Free energy of the spin-½ transverse-field Ising antiferromagnet on the kagome lattice at T = 2

The infinite kagome lattice has sites A, B and C in each cell (x,y). The bonds are A–B, A–B(−1,0), A–C, A–C(0,−1), B–C, B–C(1,−1) and their translates, where a bare letter means cell 0. Each site has Pauli matrices X, Y, Z, and H is the sum of XᵢXⱼ over bonds and −2 Zᵢ over sites. Bound f = −T ln tr e^(−H/T) per site.

Bounds are rounded outwards (lower ones down, upper ones up). Gaps and their scale Δ come from the printed numbers, and Δ is rounded up.

Cover the lattice with copies of a tile of N sites. The product of their Gibbs states gives Nf ≤ −T ln tr e^(−H_tile/T) + ⟨cut bonds⟩ (Gibbs–Bogoliubov). For a lower bound, put bonds related by H's symmetries in one class, and divide each coupling in the tile by the share of its class that the tiles keep. H is then the mean of that tiling's symmetric images, and as f is concave in H, Nf is at least the scaled tile's free energy.

The tile 1 = A, 2 = B, 3 = C has these levels.
even number of ↓: on ↑↑↑, ↑↓↓, ↓↑↓, ↓↓↑, [−6, 1, 1, 1; 1, 2, 1, 1; 1, 1, 2, 1; 1, 1, 1, 2] gives −1 − 2√7, 1 (×2), −1 + 2√7
odd number of ↓: on ↑↑↓, ↑↓↑, ↓↑↑, ↓↓↓, [−2, 1, 1, 1; 1, −2, 1, 1; 1, 1, −2, 1; 1, 1, 1, 6] gives −3 (×2), 3 − 2√3, 3 + 2√3
The trace is e^(3.14575) + 2e^(3/2) + e^(0.2321) + 2e^(−1/2) + e^(−2.146) + e^(−3.23) ≈ 34.831, and the cut bonds average zero, so f ≤ −2.3670. Scaling 1–2, 1–3, 2–3 by 2 makes the trace e^(3.4641) + 2e^(2) + 3 + e^(−3.46) + e^(−4) ≈ 49.78, so f ≥ −2.6051.

These are the bounds from the most compact tiles found, with times that leave out that search.
N | bonds kept | f ≥ | f ≤ | time
3 | 3 of 6 | −2.6051 | −2.3670 | 0.01 s
6 | 7 of 12 | −2.6037 | −2.3920 | 0.01 s
9 | 12 of 18 | −2.5550 | −2.4058 | 0.1 s

Now order the sites by y, then x, then letter. Give each a shield, a few earlier sites, and let h be its bonds to earlier sites plus its field. By strong subadditivity, f is at least the mean over sites of ⟨h⟩ − T[S(site and shield) − S(shield)]. Each term alone is at least −T ln λmax(R), where R is e^(−h/T) traced over the site.
A has the earlier neighbours B(−1,0), C(0,−1), and R has eigenvalues 3.086 (×2), 4.356 (×2). Its shield then grows by C(1,−1), C(−1,0).
B has the earlier neighbours A, C(1,−1), and R has eigenvalues 3.086 (×2), 4.356 (×2). Its shield then grows by C(2,−1), C(−1,0).
C has the earlier neighbours B, A, and R has eigenvalues 3.086 (×2), 4.356 (×2). Its shield then grows by C(−1,0), C(2,−1).
So −(2/3) ln(4.356 × 4.356 × 4.356) gives f ≥ −2.95. The Markov entropy decomposition instead minimizes that mean over density matrices that agree wherever their images under H's symmetries overlap, with shields grown to k sites. Its gap to the best tiling's f ≤ −2.4058 is given relative to Δ = 1.11, the most that the best lower bound lets f lie below −T ln 2.
k | unknown averages | f ≥ | gap/Δ | time
2 | 15 | −2.5021 | 8.7% | 0.1 s
3 | 101 | −2.4872 | 7.3% | 0.2 s
4 | 539 | −2.4864 | 7.3% | 1 s

These are some uncertified averages in the density matrices that attain those bounds, with a dash where none of them holds the sites.
average | k = 2 | k = 3 | k = 4
⟨XX⟩ on A, B | −0.213 | −0.206 | −0.205
⟨Z⟩ on A | 0.680 | 0.687 | 0.687
⟨XX⟩ on A, C(1,−1) | 0.566 | 0.073 | 0.054
⟨XX⟩ on B(−1,0), C(1,−1) | – | −0.088 | −0.016
⟨XX⟩ on C(0,−1), C(1,−1) | – | −0.007 | −0.024
⟨XX⟩ on A, C(2,−1) | – | 0.362 | 0.060

For comparison, the high-temperature series −T ln 2 − 3T⁻¹ + (2/3)T⁻² + (25/6)T⁻³ is no bound. It is set beside the bounds on f here.
T | k = 3 ≥ | tiles ≤ | series
8 | −5.903 | −5.865 | −5.902
4 | −3.436 | −3.373 | −3.416
2 | −2.488 | −2.405 | −2.199
1 | −2.248 | −2.159 | 1.140
1/2 | −2.237 | −2.131 | 29.653